The Hartree–Fock weight in cyanogen chloride, from energy moments

Cyanogen chloride, ClCN, is linear, in the order Cl–C–N along z. It has Cl–C = 1.64 Å and C–N = 1.16 Å. Ĥ is the Coulomb Hamiltonian of 16 electrons (14 more are frozen) in 11 orbitals: 6σ² 7σ² 8σ² 2π⁴ 9σ² 3π⁴ of Hartree–Fock (RHF) in cc-pVDZ, and the lowest 3 of the 4 virtual combinations closest to the STO-3G space. Its rounded integrals define a finite-basis problem, not the continuum one. Energies are in mEh, with totals counted from E(RHF) = −551.789 Eh. The Fock levels are 6σ −1273 (37% on N), 7σ −1196 (51% on Cl), 8σ −752 (64% on Cl), 2π −596 (61% on Cl), 9σ −585 (88% on N), 3π −465 (42% on N), 10σ 271 (49% on C) and 4π 288 (51% on C). Percentages are uncertified weights of orbitals on atoms and, below, of vectors in excitations i → a of the RHF determinant (only the largest are listed).

ψ is the lowest of 2377 ¹A₁ states (in C₂v), with energy E₀. Bound w = |⟨Φ|ψ⟩|², for the RHF determinant Φ, from its Lanczos coefficients a_k (diagonal) and b_k, which encode its energy moments, and a sharp floor under the second level. Bounds are rounded outwards. Widths are taken from the printed bounds; other table entries, intermediate steps and diagnostics use unrounded values.

As exceptions, (V/D)², the share of the variance and the share of the slack come from the printed numbers.

The second ¹A₁ level (88% 3π → 4π), rounded down, is β = 271. A verified Cholesky factorization of Ĥ − β plus a rank-one term proves that only ψ lies below it (this step needs the whole matrix, and is not timed below). So w is Φ's whole weight below 271. These are the heaviest excitations in ψ, each with the norm V and mean energy D of its part of ĤΦ, and the first-order weight (V/D)² (all uncertified):
excitation | coupling V | energy D | (V/D)² | weight in ψ
3π² → 4π² | 233 | 1286 | 0.033 | 0.030
2π 3π → 4π² | 185 | 1517 | 0.015 | 0.017
2π² → 4π² | 126 | 1582 | 0.0063 | 0.0057
8σ 2π → 10σ 4π | 116 | 1539 | 0.0057 | 0.0050
8σ² → 10σ² | 100 | 1390 | 0.0052 | 0.0041

Their V² make up 74% of the variance, b₁² = 416.46². With a₁ = 0, Cantelli's inequality gives w ≥ 271²/(271² + 416.46²) ≈ 0.297. Next, a₂ = 1589.91, so the Ritz values are 794.955 ∓ √(794.955² + 416.46²) = −102.48 and 1692.39. As E₀ is below the first, averaging (Ĥ − 1692.39)² in Φ gives w ≤ (416.46² + 1692.39²)/1794.87² ≈ 0.943 (Gauss). For the other side, the pivots of the Lanczos matrix minus β start from d₁ = −271, with d₂ = 1589.91 − 271 + 416.46²/271 = 1958.9. Closing the chain with a* = β + b₂²/d₂ = 271 + 703.51²/1958.9 = 523.7 makes β an eigenvalue, with the levels −166.8, 271 and 2009.3 (Gauss–Radau) and the lowest eigenvector (1, −0.4005, 0.4081). No spectrum with these moments has less weight below β (Chebyshev–Markov–Stieltjes), so w ≥ 1/(1 + 0.4005² + 0.4081²) ≈ 0.753.

Repeating this for 10 steps (72 ms to find a_k and b_k), the lowest levels also enclose E₀ (Lehmann, Ritz). The last column uses the uncertified w = 0.91668:
k | a_k | b_k | d_k | a* | E₀ ≥ | E₀ ≤ | w ≥ | w ≤ | width/(1 − w)
1 | 0 | 416 | −271 | −369 | −640.0 | 0 | 0.297 | 1 | 8.4
2 | 1590 | 704 | 1959 | 524 | −166.8 | −102.4 | 0.753 | 0.943 | 2.3
3 | 2637 | 1160 | 2113 | 908 | −126.0 | −113.8 | 0.877 | 0.927 | 0.60
4 | 3211 | 1640 | 2303 | 1438 | −119.6 | −115.9 | 0.904 | 0.922 | 0.22
5 | 3712 | 1857 | 2274 | 1787 | −118.0 | −116.7 | 0.9120 | 0.9191 | 0.085
6 | 4403 | 2511 | 2616 | 2681 | −117.56 | −116.99 | 0.9144 | 0.9180 | 0.043
7 | 5458 | 2464 | 2777 | 2458 | −117.38 | −117.13 | 0.9155 | 0.9174 | 0.023
8 | 5409 | 2278 | 2951 | 2030 | −117.286 | −117.188 | 0.91617 | 0.91697 | 0.0096
9 | 5086 | 2480 | 3056 | 2283 | −117.249 | −117.209 | 0.91646 | 0.91683 | 0.0044
10 | 4820 | 2024 | 2537 | 1885 | −117.234 | −117.218 | 0.91660 | 0.91676 | 0.0019

At k = 3, 79% of the slack is in the lower bound, whose spectrum puts 0.064 at 271. The true second level has no weight, and the heaviest excited levels have 0.0081 at 529 (65% 3π² → 4π²), 0.0040 at 992 (31% 2π² → 10σ²) and 0.011 at 1227 (9.5% 2π 9σ 3π → 10σ 4π²), uncertified. Lowering β to 77 or −40 would leave w ≥ 0.780 or 0.430. Knowing E₀ = −117.23 would give Eckart's w ≥ 271/388.23 ≈ 0.698, and Gordon's w ≤ 1/(1 + (117.23/416.46)²) ≈ 0.927, and then [0.892, 0.920] at k = 2, [0.9119, 0.9178] at k = 3 and [0.9152, 0.9172] at k = 4.

Varying C–N, with new orbitals each time:
C–N | b₁ | a₂ | b₂ | β | w ≥ (Cantelli) | w at k = 2 | w later | heaviest excitation
1.00 Å | 399 | 1753 | 659 | 369 | 0.461 | [0.851, 0.956] | [0.9391, 0.9418] at k = 5 | 1.5% 2π 3π → 4π²
1.16 Å | 416 | 1590 | 704 | 271 | 0.297 | [0.753, 0.943] | [0.9144, 0.9180] at k = 6 | 3.0% 3π² → 4π²
1.40 Å | 453 | 1471 | 797 | 108 | 0.053 | [0.460, 0.926] | [0.8664, 0.8691] at k = 9 | 7.0% 3π² → 4π²
1.60 Å | 478 | 1424 | 873 | 4 | 7×10⁻⁵ | [0.191, 0.916] | [0.8162, 0.8205] at k = 11 | 9.9% 3π² → 4π²
1.90 Å | 412 | 1232 | 922 | −91 | none | [0.003, 0.916] | [0.6959, 0.7000] at k = 16 | 11% 3π² → 4π²

So w falls at each step from 1.00 Å to 1.90 Å.